Charge transfer with four strictly correlated electrons on 7 sites of a triangular lattice

A finite lattice model has four electrons, at most one per site. Along two unit vectors at 60°, the sites are A (0,0), B (1,0), C (5,0), D (3,1), E (5,1), F (4,2), G (3,3):

  A B       C
         D   E
            F
           G

The Coulomb pair energy 36/r is rounded to w = 36, 21, 18, 14, 10, 9, 8, 8, 7, 7, 7, 6 at squared distances r² = 1, 3, 4, 7, 13, 16, 19, 21, 25, 27, 28, 31. For 0 ≤ x ≤ 0.75 the mean occupations are ρ = A 0.05 + x, B 0.25 + x, C 0.8 − x, D 1 − x, E 0.6, F 0.7, G 0.6. A plan is a mixture of configurations (lists of occupied sites) with these means, and V(x) is the least mean repulsion of any plan.

The pair energies are
   B C  D  E  F  G
A 36 7 10  6  7  7
B    9 14  8  8  8
C      21 36 21 14
D         18 21 18
E            36 18
F               36

Lower bounds. For a potential u on the sites, let c be the least of repulsion minus summed u over the 35 configurations. Averaging over a plan gives V(x) ≥ c + Σ u_i ρ_i(x), a line of slope u_A + u_B − u_C − u_D. Each u below is optimal at the stated x, and a configuration that attains c is in brackets.
1. At x = 0, u = (0, 7, 55, 42, 66, 72, 44) has c = 87 − 169 = −82 (ACDF) and Σuρ = 204.15 − 90x, so V ≥ 122.15 − 90x.
2. At x = 0.75, u = (7, 14, 0, 8, 13, 32, 14) has c = 88 − 53 = 35 (ABCF) and Σuρ = 50.45 + 13x, so V ≥ 85.45 + 13x.
3. Lines 1 and 2 cross at x ≈ 0.36, where u = (0, 7, 15, 6, 26, 29, 8) has c = 88 − 51 = 37 (ABCF) and Σuρ = 60.45 − 14x, so V ≥ 97.45 − 14x.
4. Lines 1 and 3 cross at x ≈ 0.33, where u = (0, 7, 48, 39, 59, 62, 41) has c = 87 − 149 = −62 (ACDF) and Σuρ = 182.55 − 80x, so V ≥ 120.55 − 80x.
5. Lines 2 and 3 cross at x ≈ 0.44, where u = (4, 11, 0, 8, 13, 33, 12) has c = 88 − 48 = 40 (ABCF) and Σuρ = 49.05 + 7x, so V ≥ 89.05 + 7x.
6. Lines 1 and 4 cross at x = 0.16, where u = (0, 7, 48, 42, 59, 65, 44) has c = 87 − 155 = −68 (ACDF) and Σuρ = 189.45 − 83x, so V ≥ 121.45 − 83x.
7. Lines 2 and 5 cross at x = 0.6, where u = (6, 13, 0, 8, 13, 33, 14) has c = 88 − 52 = 36 (ABCF) and Σuρ = 50.85 + 11x, so V ≥ 86.85 + 11x.
8. Lines 5 and 7 cross at x = 0.55, where u = (6, 13, 0, 9, 14, 35, 15) has c = 96 − 63 = 33 (ABDF) and Σuρ = 54.45 + 10x, so V ≥ 87.45 + 10x.
9. Lines 5 and 8 cross at x ≈ 0.53, where u = (5, 12, 0, 9, 14, 35, 14) has c = 96 − 61 = 35 (ABDF) and Σuρ = 53.55 + 8x, so V ≥ 88.55 + 8x.

Upper bounds. At both ends, and wherever the highest line changes, a plan attains it:
x = 0: 0.3 CDEG + 0.3 CDFG + 0.15 BDEF + 0.1 BCDF + 0.1 CDEF + 0.05 ADEF costs 0.3·125 + 0.3·131 + 0.15·105 + 0.1·94 + 0.1·153 + 0.05·98 = 122.15.
Lines 1 and 6, x = 0.7/7 = 0.1: 0.3 CDEG + 0.2 CDFG + 0.15 ADEF + 0.15 BDEF + 0.1 BCDF + 0.1 BCFG costs 0.3·125 + 0.2·131 + 0.15·98 + 0.15·105 + 0.1·94 + 0.1·96 = 113.15.
Lines 6 and 4, x = 0.9/3 = 0.3: 0.3 ADEF + 0.3 BCFG + 0.2 BDEG + 0.1 CDEG + 0.05 ACDF + 0.05 BCDF costs 0.3·98 + 0.3·96 + 0.2·84 + 0.1·125 + 0.05·87 + 0.05·94 = 96.55.
Lines 4 and 3, x = 23.1/66 = 0.35: 0.3 ADEF + 0.3 BCFG + 0.25 BDEG + 0.1 ACDF + 0.05 BCEG costs 0.3·98 + 0.3·96 + 0.25·84 + 0.1·87 + 0.05·93 = 92.55.
Lines 3 and 5, x = 8.4/21 = 0.4: 0.3 ADEF + 0.3 BCFG + 0.25 BDEG + 0.1 ABCF + 0.05 ADEG costs 0.3·98 + 0.3·96 + 0.25·84 + 0.1·88 + 0.05·77 = 91.85.
Lines 5 and 9, x = 0.5: 0.3 BCFG + 0.2 ABEF + 0.15 ADEG + 0.15 BDEG + 0.1 ABDF + 0.1 ADEF costs 0.3·96 + 0.2·101 + 0.15·77 + 0.15·84 + 0.1·96 + 0.1·98 = 92.55.
Lines 9 and 8, x = 1.1/2 = 0.55: 0.3 ABEF + 0.25 BCFG + 0.2 ADEG + 0.1 ABDF + 0.1 BDEG + 0.05 BDFG costs 0.3·101 + 0.25·96 + 0.2·77 + 0.1·96 + 0.1·84 + 0.05·105 = 92.95.
Lines 8 and 7, x = 0.6: 0.3 ABEF + 0.2 BCFG + 0.15 ADEG + 0.15 BDEG + 0.1 ABDF + 0.1 ABFG costs 0.3·101 + 0.2·96 + 0.15·77 + 0.15·84 + 0.1·96 + 0.1·102 = 93.45.
Lines 7 and 2, x = 1.4/2 = 0.7: 0.3 ABEF + 0.3 ABFG + 0.25 BDEG + 0.1 ABCF + 0.05 ADEG costs 0.3·101 + 0.3·102 + 0.25·84 + 0.1·88 + 0.05·77 = 94.55.
x = 0.75: 0.3 ABEF + 0.3 ABFG + 0.2 BDEG + 0.1 ABEG + 0.05 ABCF + 0.05 ABDF costs 0.3·101 + 0.3·102 + 0.2·84 + 0.1·83 + 0.05·88 + 0.05·96 = 95.2.
Mixing neighbouring plans attains it in between, so V is exact throughout. Its greatest sag below its end-to-end chord is 17.02, and relative to that the largest gap was 14% with 2 lines, 9.7% with 3, 5.5% with 4, 2.5% with 5, 1.2% with 6, 0.29% with 7 and 0.20% with 8.

At a kink two potentials are optimal, so their difference stops a combination of counts n from fluctuating:
x | slope | in every optimal plan
0.1 | −90 → −83 | n(CEF) = 2
0.3 | −83 → −80 | n(DFG) = 2
0.35 | −80 → −14 | n(AB) = 1
0.4 | −14 → 7 | 19n(C) + 17n(E) + 2n(D) = 19, and also n(CD) = 1
0.5 | 7 → 8 | n(FG) − n(C) = 1
0.55 | 8 → 10 | n(ABG) = 2
0.6 | 10 → 11 | n(ABC) − n(F) = 1
0.7 | 11 → 13 | n(AB) − n(F) = 1
For any bias b between −80 and −14, V(x) − bx is least at x = 0.35.